Delsarte–Yudin and Cohn–Woo three-point bounds for 14 particles on the sphere S⁵ with the Riesz repulsion 1/√r

N = 14 classical particles lie on the unit sphere in ℝ⁶, and r is the chord between two. The energy E sums 1/√r over all 91 pairs, and E₀ is its minimum.

Bounds are rounded outwards (lower ones down, upper ones up). The percentages that pairs and triples leave or close come from the printed bounds.

With t = x·y = 1 − r²/2, a pair has f(t) = 1/(2 − 2t)^(1/4). The zonal polynomials of S⁵ are P₁ = t, P₂ = (6t² − 1)/5, P₃ = (8t³ − 3t)/5, P₄ = (80t⁴ − 48t² + 3)/35, … By the addition theorem, each structure factor S_k = 1 + (1/7) Σ_pairs P_k(t) is a sum of squares. For h = Σ c_k P_k,
E = 98 c₀ − 7 h(1) + Σ_pairs (f − h) + 7 Σ_(k≥1) c_k S_k,
so E₀ ≥ 98 c₀ − 7 h(1) if h ≤ f and c₁, c₂, … ≥ 0.

Where should h touch f? The uniform moments are ⟨t^j⟩ = 0, 1/6, 0, 1/16, … If S₁ to S_m vanished, a particle's 13 partners would have Σ t^j = 14⟨t^j⟩ − 1 = −1, 4/3, −1, −1/8, … up to j = m. Rule m, the Gauss or Radau quadrature for these sums, puts w partners at each root t of a polynomial. As f's derivatives are nonnegative, its Hermite interpolant there is an h ≤ f. Each has c_k ≥ 0, and proves E₀ ≥ 7 Σ w f. The last column is the rule's own 1 + Σ w P_(m+1)(t), which no real configuration can make negative. All entries are calculated from the unrounded t and w.
m | polynomial | t (w) | f(t) | lower bound | S_(m+1)
1 | 13t + 1 | −1/13 (13) | 0.8255 | 75.116 | −1.5
2 | (t + 1)(36t − 1) | −1 (1.32), 1/36 (11.68) | 0.7071, 0.8468 | 75.767 | −0.52
3 | 21t² + 15t − 1 | −0.776 (2.15), 0.061 (10.85) | 0.7285, 0.8543 | 75.8506 | 2.1
At m = 4, the rule has a root outside (−1, 1). Rule 3 has S₅ = 1.4, S₆ = 0.34, S₇ = 0.99, S₈ = 1.1, S₉ = 1.2, and nothing negative up to k = 16, so by duality those degrees add nothing.

For an explicit h of degree 3, round the nodes to −0.8, −0.8, 0.1, 0.1 (doubled where h is tangent). Calculated unrounded and shown to 6 decimals, f's divided differences are
order 0: 0.72598, 0.72598, 0.86334, 0.86334
order 1: 0.10083, 0.152623, 0.239817
order 2: 0.057547, 0.096882
order 3: 0.043706
h = 0.72598 + 0.10083(t + 0.8) + 0.057547(t + 0.8)² + 0.043706(t + 0.8)²(t − 0.1)
= 0.840677 + 0.213884t + 0.123106t² + 0.043706t³
= 0.861194 + 0.230274 P₁ + 0.102588 P₂ + 0.027316 P₃.
Here f − h = (t + 0.8)²(t − 0.1)² f⁽⁴⁾(ξ)/24 ≥ 0, h(1) = 1.221372 and E₀ ≥ 75.847.

Could real particles follow rule 3? Call its shells A, B. The polynomials ℓ_a = Σ ℓ_ak P_k that are 1 on shell a and 0 on the others are 0.0733 − 1.1946 P₁, 0.9267 + 1.1946 P₁. Sums of their products would be uniform averages, so a pair in shell c, at t, would carry 14 Σ ℓ_ak ℓ_bk P_k(t)/n_k − ℓ_a(1)δ_bc − ℓ_b(1)δ_ac triangles with the other sides a and b, where n_k = 1, 6 counts harmonics. The table uses the unrounded t and ℓ.
ab on c | Gram determinant | count
AA on A | −1.738 | −0.265
AB on A | −0.133 | 1.413
BB on A | 0.385 | 9.439
AA on B | −0.133 | 0.28
AB on B | 0.385 | 1.868
BB on B | 0.989 | 7.984
The count is negative for AA on A. The count is positive, although a negative determinant forbids the triangle, for AB on A and AA on B. About one particle, each of its B partners would see others at azimuthal cosines −0.782 (×1.868), 0.058 (×7.984), so (from the unrounded values) their structure factors on S⁴ would start 0, 0, 0.19, 2.02, 1.47, 0.16.

For three distinct particles x, y, z let u = x·y, v = x·z, p = y·z − uv and q = (1 − u²)(1 − v²). The zonal polynomials of the azimuths about x become Q₀ = 1, Q₁ = p, Q₂ = (5p² − q)/4, Q₃ = (7p³ − 3pq)/4, Q₄ = (21p⁴ − 14p²q + q²)/8, Q₅ = (33p⁵ − 30p³q + 5pq²)/8, … Averaged over triples, M_k[i, j] = 12⟨u^i v^j Q_k⟩ + ⟨u^(i+j) (1 − u²)^k⟩ is positive semidefinite, by the same addition theorem, and the Gram determinant requires q ≥ p². A semidefinite program adds this up to total degree D, and interval arithmetic verifies its bound.
D | moments | nearest shells t (w) with w > 0.06, uncertified | lower bound | seconds
6 | 22 | −1 (0.5), −0.68 (1.6), 0.01 (7.5), 0.16 (3.4) | 75.8661 | 0.2
8 | 40 | −1 (0.1), −0.84 (1.6), −0.07 (5.5), 0.12 (5.3), 0.32 (0.5) | 75.88965 | 0.7
10 | 66 | …, −0.81 (1), −0.46 (0.5), −0.02 (8.3), 0.21 (2.7), 0.41 (0.1) | 75.89275 | 1.3
12 | 101 | …, −0.9 (0.3), −0.77 (0.9), −0.18 (1.5), 0.02 (8.4), 0.29 (1.5) | 75.89414 | 7.6
14 | 146 | …, −0.81 (1.2), −0.29 (0.3), −0.01 (8.5), 0.11 (1.3), 0.3 (1.3) | 75.89460 | 17
16 | 203 | −1 (0.3), −0.81 (1.4), −3×10⁻⁵ (9.9), 0.31 (1.4) | 75.89466 | 31

The best of 1000 numerical descents has, numerically, the same distances around every particle. Its pairs lie at t = −1 (×7), −1/6 (×42), 1/6 (×42), where f = 0.7071, 0.8091, 0.8801. Its verified energy gives 75.89466 ≤ E₀ ≤ 75.89693. Random positions average 79.357, so the correlation energy (the amount that the upper bound saves) is 3.460. Pairs alone leave 1.3% of the correlation energy. Triples close 33.5% of that at D = 6, 84.3% at D = 8, 91.0% at D = 10, 94.0% at D = 12, 95.0% at D = 14 and 95.1% at D = 16, leaving 0.066%.

At D = 8 the gain over pairs (uncertified) falls to 82% without M₀, 34% without M₁ and 63% without M₂. It stays above 95% without any one of q ≥ p², M₃ and M₄. At D = 16, S₁ to S₅ are 0, 0.0084, 0.00037, 2.4, 0.73 in the relaxed optimum (where 0 means under 10⁻⁴) and 0, 0, 0, 2.6, 0 in the trial. On the trial, the certificate's slack comes from M₀ (39%), M₃ (31%), penalized triangles (30%) and smaller terms (under 1%). No pair's slack can exceed the gap, so interval bounds on it show that a ground state has every r ≥ 0.86.